A one-dimensional mixture of four Bose gases and one Fermi gas with contact repulsion

Spinless particles fill an infinite line, with ħ = 1, total density 1 and pair potentials λc δ(x − x′). We bound the ground-state energy per particle, E, at λ = 0.05, 0.1, 0.5 and 5.

Species | Density | Mass | c with A | c with B | c with C | c with D | c with E
A (boson) | 0.2 | 1 | 3 | 2 | 3 | 0 | 0
B (boson) | 0.1 | 1 | 2 | 4 | 3 | 0 | 2
C (boson) | 0.1 | 4 | 3 | 3 | 4 | 2 | 0
D (boson) | 0.2 | 2 | 0 | 0 | 2 | 3 | 1
E (fermion) | 0.4 | 1 | 0 | 2 | 0 | 1 | –

Bounds on E and e(γ) are rounded outwards (lower ones down, upper ones up). Gaps come from the printed numbers.

A Lieb–Liniger gas of density n, inverse mass μ and coupling g has the energy density μn³e(γ)/2, with γ = g/(μn). Here e rises from γ at weak coupling to π²/3, and is enclosed from its integral equation, at the unrounded γ. The lowest state of any symmetry is bosonic, so this is a lower bound for any set of species that share μ and g. Split H into such pieces, where the μ's of those that hold a species add to at most its 1/mass, and the g's of those that hold a pair to at most its λc. The pieces' energies add to a lower bound. Like fermions never meet, so their coupling counts as ∞.

λ | Piece | n | μ | g | γ | e(γ) ≥ | Energy
0.05 | ABC | 0.4 | 0.17 | 0.093 | 1.37 | 0.8070 | 0.00439
0.05 | AB | 0.3 | 0.14 | 0.0068 | 0.162 | 0.1359 | 0.00026
0.05 | BE | 0.5 | 0.019 | 0.1 | 10.5 | 2.346 | 0.00279
0.05 | CD | 0.3 | 0.0764 | 0.063 | 2.75 | 1.283 | 0.00132
0.05 | DE | 0.6 | 0.016 | 0.05 | 5.21 | 1.802 | 0.00311
0.05 | A | 0.2 | 0.69 | 0.0502 | 0.364 | 0.2791 | 0.00077
0.05 | B | 0.1 | 0.671 | 0.0002 | 0.00298 | 0.002884 | 1×10⁻⁶
0.05 | C | 0.1 | 0.0036 | 0.044 | 122 | 3.184 | 0.00001
0.05 | D | 0.2 | 0.4076 | 0.037 | 0.454 | 0.3373 | 0.00055
0.05 | E | 0.4 | 0.965 | ∞ | ∞ | 3.289 | 0.10156
So E ≥ 0.1147. Unused coupling: AB 0.0002, AC 0.057, BC 0.057, CD 0.037.
0.1 | ABC | 0.4 | 0.19 | 0.14 | 1.84 | 0.9941 | 0.00604
0.1 | AB | 0.3 | 0.39 | 0.056 | 0.479 | 0.3527 | 0.00186
0.1 | BE | 0.5 | 0.038 | 0.2 | 10.5 | 2.346 | 0.00557
0.1 | CD | 0.3 | 0.06 | 0.084 | 4.67 | 1.711 | 0.00139
0.1 | DE | 0.6 | 0.031 | 0.1 | 5.38 | 1.828 | 0.00612
0.1 | A | 0.2 | 0.42 | 0.104 | 1.24 | 0.7504 | 0.00126
0.1 | B | 0.1 | 0.382 | 0.004 | 0.105 | 0.09104 | 0.00002
0.1 | D | 0.2 | 0.409 | 0.116 | 1.42 | 0.8284 | 0.00136
0.1 | E | 0.4 | 0.931 | ∞ | ∞ | 3.289 | 0.09799
So E ≥ 0.1216. Unused coupling: AB 0.004, AC 0.16, BC 0.16, CC 0.176, CD 0.116.
0.5 | ABC | 0.4 | 0.25 | 0.53 | 5.30 | 1.816 | 0.0145
0.5 | AB | 0.3 | 0.55 | 0.47 | 2.85 | 1.311 | 0.0097
0.5 | BE | 0.5 | 0.19 | 1 | 10.5 | 2.346 | 0.0279
0.5 | DE | 0.6 | 0.15 | 0.5 | 5.56 | 1.855 | 0.0301
0.5 | A | 0.2 | 0.2 | 0.5 | 12.5 | 2.461 | 0.0020
0.5 | D | 0.2 | 0.35 | 1 | 14.3 | 2.543 | 0.0036
0.5 | E | 0.4 | 0.66 | ∞ | ∞ | 3.289 | 0.0695
So E ≥ 0.157. Unused coupling: AC 0.97, BC 0.97, CC 1.47, CD 1.
5 | ABC | 0.4 | 0.25 | 6.4 | 64.0 | 3.093 | 0.0247
5 | AB | 0.3 | 0.25 | 3.56 | 47.5 | 3.029 | 0.0102
5 | BE | 0.5 | 0.5 | 10 | 40.0 | 2.984 | 0.0933
5 | DE | 0.6 | 0.5 | 5 | 16.7 | 2.630 | 0.1420
5 | A | 0.2 | 0.5 | 5.04 | 50.4 | 3.043 | 0.0061
So E ≥ 0.276. Unused coupling: AB 0.04, AC 8.6, BB 0.04, BC 8.6, CC 13.6, CD 10, DD 10.

From above, a group of species shares one Lieb–Liniger wavefunction, with μ averaged over its particles and g over its pairs. Groups that overlap are independent, and add the mean field λc n n′ for each two of their species. Separate domains divide the line; n is then the density inside one, and its energy is weighted by its share.

λ | Group | Domain (share) | n | μ | g | γ | e(γ) ≤ | Energy
0.05 | ABC | 1 (1) | 0.4 | 13/16 | 0.14375 | 0.442 | 0.3301 | 0.00858
0.05 | D | 1 (1) | 0.2 | 0.5 | 0.15 | 1.50 | 0.8624 | 0.00172
0.05 | E | 1 (1) | 0.4 | 1 | ∞ | ∞ | 3.290 | 0.10528
Mean field adds 0.01000, so E ≤ 0.1256.
0.1 | ABC | 1 (1) | 0.4 | 13/16 | 0.2875 | 0.885 | 0.58134 | 0.01511
0.1 | D | 1 (1) | 0.2 | 0.5 | 0.3 | 3.00 | 1.3522 | 0.00270
0.1 | E | 1 (1) | 0.4 | 1 | ∞ | ∞ | 3.2899 | 0.10528
Mean field adds 0.02000, so E ≤ 0.1431.
0.5 | ABC | 1 (1) | 0.4 | 13/16 | 23/16 | 4.42 | 1.668 | 0.0434
0.5 | D | 1 (1) | 0.2 | 0.5 | 1.5 | 15.0 | 2.572 | 0.0051
0.5 | E | 1 (1) | 0.4 | 1 | ∞ | ∞ | 3.290 | 0.1053
Mean field adds 0.1000, so E ≤ 0.254.
5 | AC | 1 (0.73) | 30/73 | 0.75 | 140/9 | 50.5 | 3.045 | 0.0579
5 | E | 1 (0.73) | 40/73 | 1 | ∞ | ∞ | 3.290 | 0.1976
5 | B | 2 (0.27) | 10/27 | 1 | 20 | 54.0 | 3.060 | 0.0210
5 | D | 2 (0.27) | 20/27 | 0.5 | 15 | 40.5 | 2.989 | 0.0820
So E ≤ 0.359.

Method | λ = 0.05 | λ = 0.1 | λ = 0.5 | λ = 5
E ≥, pieces of one species (0.05 s per λ) | 0.1098 | 0.1125 | 0.120 | 0.126
E ≥, pieces of up to two species (0.1 s) | 0.1144 | 0.1213 | 0.156 | 0.269
E ≥, pieces of up to three species (0.1 s) | 0.1147 | 0.1216 | 0.157 | 0.276
E ≥, pieces of up to four species (0.2 s) | 0.1147 | 0.1216 | 0.157 | 0.276
E ≥, pieces of up to five species (0.2 s) | 0.1147 | 0.1216 | 0.157 | 0.276
E ≤, all independent | 0.1264 | 0.1456 | 0.286 | 1.777
E ≤, one group | 1.3571 | 1.3571 | 1.358 | 1.358
E ≤, all apart | 0.2900 | 0.3725 | 0.689 | 1.166
E ≤, best grouping | 0.1256 | 0.1431 | 0.254 | 0.359
best gap/upper bound | 8.7% | 15% | 38% | 23%